Order of two Bloch levels at k = (0, 1/2, 1) in a rhombohedral lattice with space group R3̄c

A particle in the infinite continuum has H = −∇² + V, with

V = 0.2 C₁ + 0.3 C₂ + 0.3 C₃
C₁ = cos(x − 2z) + cos(y + 2z) + cos(x − y + 2z)
C₂ = cos(2x − y) + cos(x − 2y) + cos(x + y)
C₃ = [sin(2x − y) − sin(x − 2y) − sin(x + y)] sin 3z

The coordinates are the phases bᵢ·r of the conventional cell's reciprocal basis, so ∇² = ∂x² + ∂x∂y + ∂y² + 0.1∂z², with energies in units of ħ²b₁²/2m. Reciprocal vectors G = (h, j, l) have integer entries with j + l − h divisible by 3, and |G|² = h² + hj + j² + 0.1l².

At Bloch vector k = (0, 1/2, 1), sector A is odd under (x, y, z) → (−x + y, y, z + π) and (−x, −y, −z). Sector B is even under (−x, −y, −z), and odd under (−x + y, y, z + π). Bound their lowest levels, E_A and E_B, and Δ = E_B − E_A.

Bounds are rounded outwards (lower ones down, upper ones up), and each term in a sum's upper bound is rounded up. Percentages, and bounds on Δ for this V, come from the printed numbers.

Term by term V ≥ −(0.2×3 + 0.3×3 + 0.3×3) = −2.4, and subdividing the cell proves V ≥ v = −1.26.

Sector A has symmetrized waves of kinetic energy 0.35, 0.75, 1.65, …, of which twelve are needed.

function | kinetic energy t | mean square
f₁ = sin(y/2 + z) | 0.35 | 1/2
f₂ = cos(x − y/2) sin 3z | 1.65 | 1/4
f₃ = sin(x − 3y/2 + z) − sin(x + y/2 − z) | 1.85 | 1
f₄ = sin(x − 3y/2 − 2z) + sin(x + y/2 + 2z) | 2.15 | 1
f₅ = sin(3y/2 + 3z) | 3.15 | 1/2
f₆ = sin(2x − 3y/2 − z) − sin(2x − y/2 + z) | 3.35 | 1
f₇ = sin(x − 3y/2 + 4z) + sin(x + y/2 − 4z) | 3.35 | 1
f₈ = sin(2x − 3y/2 + 2z) + sin(2x − y/2 − 2z) | 3.65 | 1
f₉ = sin(2x − 3y/2 − 4z) + sin(2x − y/2 + 4z) | 4.85 | 1
f₁₀ = sin(x − 5y/2 − z) − sin(x + 3y/2 + z) | 4.85 | 1
f₁₁ = sin(x − 5y/2 + 2z) + sin(x + 3y/2 − 2z) | 5.15 | 1
f₁₂ = sin(x − 5y/2 − 4z) + sin(x + 3y/2 + 4z) | 6.35 | 1

C₁f₁ = −(1/2) f₁ + f₂ − (1/2) f₃ + (1/2) f₅
C₂f₁ = (1/2) f₃ − (1/2) f₆ − (1/2) f₁₀
C₃f₁ = −(1/4) f₄ + (1/4) f₇ + (1/4) f₈ − (1/4) f₉ − (1/4) f₁₁ + (1/4) f₁₂
Vf₁ = −0.1 f₁ + 0.2 f₂ + 0.05 f₃ − 0.075 f₄ + 0.1 f₅ − 0.15 f₆ + 0.075 f₇ + 0.075 f₈ − 0.075 f₉ − 0.15 f₁₀ − 0.075 f₁₁ + 0.075 f₁₂

So f₁ has energy θ = 0.35 − 0.1 = 0.25, and squared couplings (after normalization) w₂ = 0.2²/2 = 0.02, w₃ = 0.05²×2 = 0.005, w₄ = 0.075²×2 = 0.01125, w₅ = 0.1² = 0.01, w₆ = 0.15²×2 = 0.045, w₇ = 0.075²×2 = 0.01125, w₈ = 0.075²×2 = 0.01125, w₉ = 0.075²×2 = 0.01125, w₁₀ = 0.15²×2 = 0.045, w₁₁ = 0.075²×2 = 0.01125 and w₁₂ = 0.075²×2 = 0.01125. W = V − v is nonnegative with mean 1.16 in f₁, so Cauchy–Schwarz gives W ≥ |Wf₁⟩⟨Wf₁|/⟨f₁, Wf₁⟩ (Aronszajn). This rank-one term lifts the lowest level of −∇² + v from −0.91 to at least E, for any E between that and the next level, −0.51, at which Σ w/(t + v − E) ≤ 1.16²/(E + 0.91) − 1.16. At E = −0.52 the left side is 0.02/0.91 + 0.005/1.11 + 0.01125/1.41 + 0.01/2.41 + 0.05625/2.61 + 0.01125/2.91 + 0.05625/4.11 + 0.01125/4.41 + 0.01125/5.61 ≤ 0.022 + 0.005 + 0.008 + 0.005 + 0.022 + 0.004 + 0.014 + 0.003 + 0.003 = 0.086 and the right is at least 2.29, so E_A ≥ −0.52. V averages 0.15 in f₂, so f₁ + u f₂ has energy (0.25 + 0.2 u + 0.9 u²)/(1 + 0.5 u²), and u = −0.13 gives E_A ≤ 0.24.

Sector B starts at t = 0.35, 1.65, 1.85, …, of which twelve are needed.

function | t | mean square
g₁ = cos(y/2 + z) | 0.35 | 1/2
g₂ = cos(x − y/2) cos 3z | 1.65 | 1/4
g₃ = cos(x − 3y/2 + z) + cos(x + y/2 − z) | 1.85 | 1
g₄ = cos(x − 3y/2 − 2z) − cos(x + y/2 + 2z) | 2.15 | 1
g₅ = cos(3y/2 + 3z) | 3.15 | 1/2
g₆ = cos(2x − 3y/2 − z) + cos(2x − y/2 + z) | 3.35 | 1
g₇ = cos(x − 3y/2 + 4z) − cos(x + y/2 − 4z) | 3.35 | 1
g₈ = cos(2x − 3y/2 + 2z) − cos(2x − y/2 − 2z) | 3.65 | 1
g₉ = cos(2x − 3y/2 − 4z) − cos(2x − y/2 + 4z) | 4.85 | 1
g₁₀ = cos(x − 5y/2 − z) + cos(x + 3y/2 + z) | 4.85 | 1
g₁₁ = cos(x − 5y/2 + 2z) − cos(x + 3y/2 − 2z) | 5.15 | 1
g₁₂ = cos(x − 5y/2 − 4z) − cos(x + 3y/2 + 4z) | 6.35 | 1

C₁g₁ = (1/2) g₁ + g₂ + (1/2) g₃ + (1/2) g₅
C₂g₁ = (1/2) g₃ + (1/2) g₆ + (1/2) g₁₀
C₃g₁ = −(1/4) g₄ + (1/4) g₇ − (1/4) g₈ + (1/4) g₉ + (1/4) g₁₁ − (1/4) g₁₂
Vg₁ = 0.1 g₁ + 0.2 g₂ + 0.25 g₃ − 0.075 g₄ + 0.1 g₅ + 0.15 g₆ + 0.075 g₇ − 0.075 g₈ + 0.075 g₉ + 0.15 g₁₀ + 0.075 g₁₁ − 0.075 g₁₂

Here θ = 0.35 + 0.1 = 0.45, and w₂ = 0.2²/2 = 0.02, w₃ = 0.25²×2 = 0.125, w₄ = 0.075²×2 = 0.01125, w₅ = 0.1² = 0.01, w₆ = 0.15²×2 = 0.045, w₇ = 0.075²×2 = 0.01125, w₈ = 0.075²×2 = 0.01125, w₉ = 0.075²×2 = 0.01125, w₁₀ = 0.15²×2 = 0.045, w₁₁ = 0.075²×2 = 0.01125 and w₁₂ = 0.075²×2 = 0.01125. Now W has mean 1.36, and E = 0.12 lies between −0.91 and 0.39. The sum is 0.02/0.27 + 0.125/0.47 + 0.01125/0.77 + 0.01/1.77 + 0.05625/1.97 + 0.01125/2.27 + 0.05625/3.47 + 0.01125/3.77 + 0.01125/4.97 ≤ 0.075 + 0.266 + 0.015 + 0.006 + 0.029 + 0.005 + 0.017 + 0.003 + 0.003 = 0.419, against 1.36²/1.03 − 1.36 ≥ 0.435, so E_B ≥ 0.12. V averages 0.15 in g₃, so g₁ + u g₃ has energy (0.45 + u + 4 u²)/(1 + 2 u²), and u = −0.15 gives E_B ≤ 0.38.

So far −0.12 ≤ Δ ≤ 0.9, which leaves the order open. Now let P project on a sector's n functions of least kinetic energy, listed above or not. Ritz's upper bound ignores the rest. Schur's lower bound keeps the couplings to them, but lowers V to −1.26 among them. Aronszajn's lowers W = V + 1.26 ≥ 0 to WP(PWP)⁻¹PW, and also bounds the second level, which Temple's inequality needs.

sector | n | Ritz (upper) | Schur | Aronszajn | Temple | (upper − best lower)/splitting | time
A | 1 | 0.25 | −0.52 | −0.52 | no bound | 590% | 4 ms
A | 3 | 0.237 | 0.154 | 0.160 | −0.433 | 59% | 5 ms
A | 8 | 0.226 | 0.169 | 0.172 | −0.276 | 41% | 5 ms
A | 18 | 0.1894 | 0.1856 | 0.1857 | 0.1322 | 2.8% | 7 ms
A | 40 | 0.18642 | 0.18625 | 0.18625 | 0.18178 | 0.13% | 11 ms
A | 89 | 0.1862735 | 0.1862722 | 0.1862722 | 0.1862149 | 0.0010% | 28 ms
B | 1 | 0.45 | 0.07 | 0.12 | no bound | 253% | 4 ms
B | 3 | 0.364 | 0.286 | 0.291 | 0.096 | 56% | 4 ms
B | 7 | 0.352 | 0.301 | 0.304 | 0.252 | 37% | 5 ms
B | 16 | 0.3205 | 0.3159 | 0.3161 | 0.3029 | 3.4% | 6 ms
B | 38 | 0.31701 | 0.31678 | 0.31678 | 0.31544 | 0.18% | 10 ms
B | 84 | 0.3168122 | 0.3168075 | 0.3168076 | 0.3167582 | 0.0035% | 26 ms
B | 187 | 0.31680791 | 0.31680790 | 0.31680790 | 0.31680784 | 7.7×10⁻⁶% | 0.1 s

Hence 0.13053440 ≤ Δ ≤ 0.13053571, and A is lower. Among all the levels at this k (uncertified), E_A is band 1 and E_B is band 2.

First-order perturbation theory gives Δ = 0.2. Second order gives 0.25 − 0.02/1.3 − 0.005/1.5 − 0.01125/1.8 − 0.01/2.8 − 0.05625/3 − 0.01125/3.3 − 0.05625/4.5 − 0.01125/4.8 − 0.01125/6 ≈ 0.1826 for A, which is provably too low, by about 2.8% of |Δ|. For B it gives 0.45 − 0.02/1.3 − 0.125/1.5 − 0.01125/1.8 − 0.01/2.8 − 0.05625/3 − 0.01125/3.3 − 0.05625/4.5 − 0.01125/4.8 − 0.01125/6 ≈ 0.3026, which is provably too low, by about 11% of |Δ|.

With λV in place of V, the two unrounded second-order sums predict Δ ≈ 0.2 λ − 0.08 λ².

λ | predicted | certified Δ
−1 | −0.280 | [−0.282, −0.281]
0.25 | 0.0450 | [0.0451, 0.0452]
0.5 | 0.0800 | [0.0812, 0.0813]
1 | 0.120 | [0.130, 0.131]
2 | 0.0800 | [0.165, 0.166]
4 | −0.480 | [0.124, 0.125]